The low levels of Li₂He₂H¹⁰⁺ as a piece of the body-centred cubic lattice

Nuclei 1–5, of charges 1, 3, 3, 2, 2, are fixed at (0,0,2), (1,1,1), (1,1,3), (2,2,0) and (2,2,4), in units of 1.2/√3. An electron in ℝ³, at distances r₁, …, r₅ from them, has H = −½Δ − 1/r₁ − 3/r₂ − 3/r₃ − 2/r₄ − 2/r₅ in atomic units. Which levels lie below −5.445, and in what order?

Bounds are rounded outwards (lower ones down, upper ones up). Gaps come from the printed bounds.

The point group C₂v makes the sites within {2,3} and {4,5} equivalent. Its 4 symmetry sectors are named here by a function that belongs to each, about the centroid, (s) being the invariant one. The second level of (s) is called 2(s). One s orbital on each of the 5 sites spans 3×(s) and 2×(z), and the 15 p orbitals span 5×(s), 5×(z), 3×(x−y) and 2×(z(x−y)).

The table gives the distances Rᵢⱼ and, from their unrounded values, the potential of the other charges Zⱼ and ⟨H⟩ (rounded up) in each nucleus's own 1s orbital.
site | to 1 | to 2 | to 3 | to 4 | to 5 | Σ Zⱼ/Rᵢⱼ | 1s energy
1 | 0 | 1.2 | 1.2 | 2.4 | 2.4 | 6.67 | −6.12
2 | 1.2 | 0 | 1.39 | 1.2 | 2.30 | 5.54 | −10.0
4 | 2.4 | 1.2 | 2.30 | 0 | 2.77 | 4.94 | −6.87

By Birman–Schwinger, the levels below −(3.3)²/2 are as many as the eigenvalues above 3.3 of Σ ZᵢPᵢₙ/n, where Zᵢ is site i's charge and Pᵢₙ projects on its shell n of Sturmians (hydrogen orbitals with exponent 3.3) in the inner product of −½Δ + 5.445. Past shell N, replacing 1/n by 0 can only lower that count, and by 1/(N+1) only raise it. The larger count is finite once 11/(N+1) < 3.3, from N = 3 on. Interval arithmetic gives these numbers of levels in each sector, and of states in all:
N | (s) | (z) | (x−y) | others | states | time
2 | ≥1 | ≥0 | ≥0 | ≥0 | ≥1 | 10 ms
3 | 1–7 | 1–5 | 0–2 | 0–1 | 2–15 | 40 ms
4 | 2–5 | 1–3 | 0–1 | 0 | 3–9 | 50 ms
6 | 3–4 | 2 | 1 | 0 | 6–7 | 0.1 s
8 | 4 | 2 | 1 | 0 | 7 | 0.3 s
So exactly 7 states, not counting spin, lie below −5.445.

Moving the exponent from 3.3 until a count changes encloses each level E.
level | N=4 (0.3 s) | N=8 (0.9 s) | N=12 (6.7 s) | functions | last gap/(−E)
1(s) | [−11.5, −8.9] | [−10.57, −10.21] | [−10.48, −10.36] | 931 | 1%
2(s) | [−8.01, −5.63] | [−7.11, −6.93] | [−7.056, −7.008] | 931 | 0.7%
3(s) | [−6.92, −4.42] | [−6.03, −5.89] | [−5.992, −5.963] | 931 | 0.5%
4(s) | [−6.46, −4.09] | [−5.93, −5.54] | [−5.83, −5.72] | 931 | 2%
1(z) | [−11.1, −7.6] | [−9.84, −9.35] | [−9.71, −9.54] | 889 | 2%
2(z) | [−7.95, −4.45] | [−6.75, −6.36] | [−6.66, −6.54] | 889 | 2%
1(x−y) | [−6.25, −5.14] | [−6.032, −5.991] | [−6.0250, −6.0186] | 733 | 0.1%
Of 14 pairs of levels in different sectors, these columns order 5, 13 and 14. N = 12 proves 1(s) < 1(z) < 2(s) < 2(z) < 1(x−y) < 3(s) < 4(s).

The first excitation, to 1(z), costs between 0.650 and 0.940.

With all lengths times 0.5, N = 12 gives 1(s) in [−16.454, −16.420], 1(z) in [−12.895, −12.843], 2(s) in [−10.200, −10.181], 2(z) in [−7.650, −7.591], 1(x−y) in [−8.7530, −8.7504], 3(s) in [−7.801, −7.782] and 4(s) in [−6.832, −6.807]. So on the way 2(z) crosses 1(x−y) and 2(z) crosses 3(s).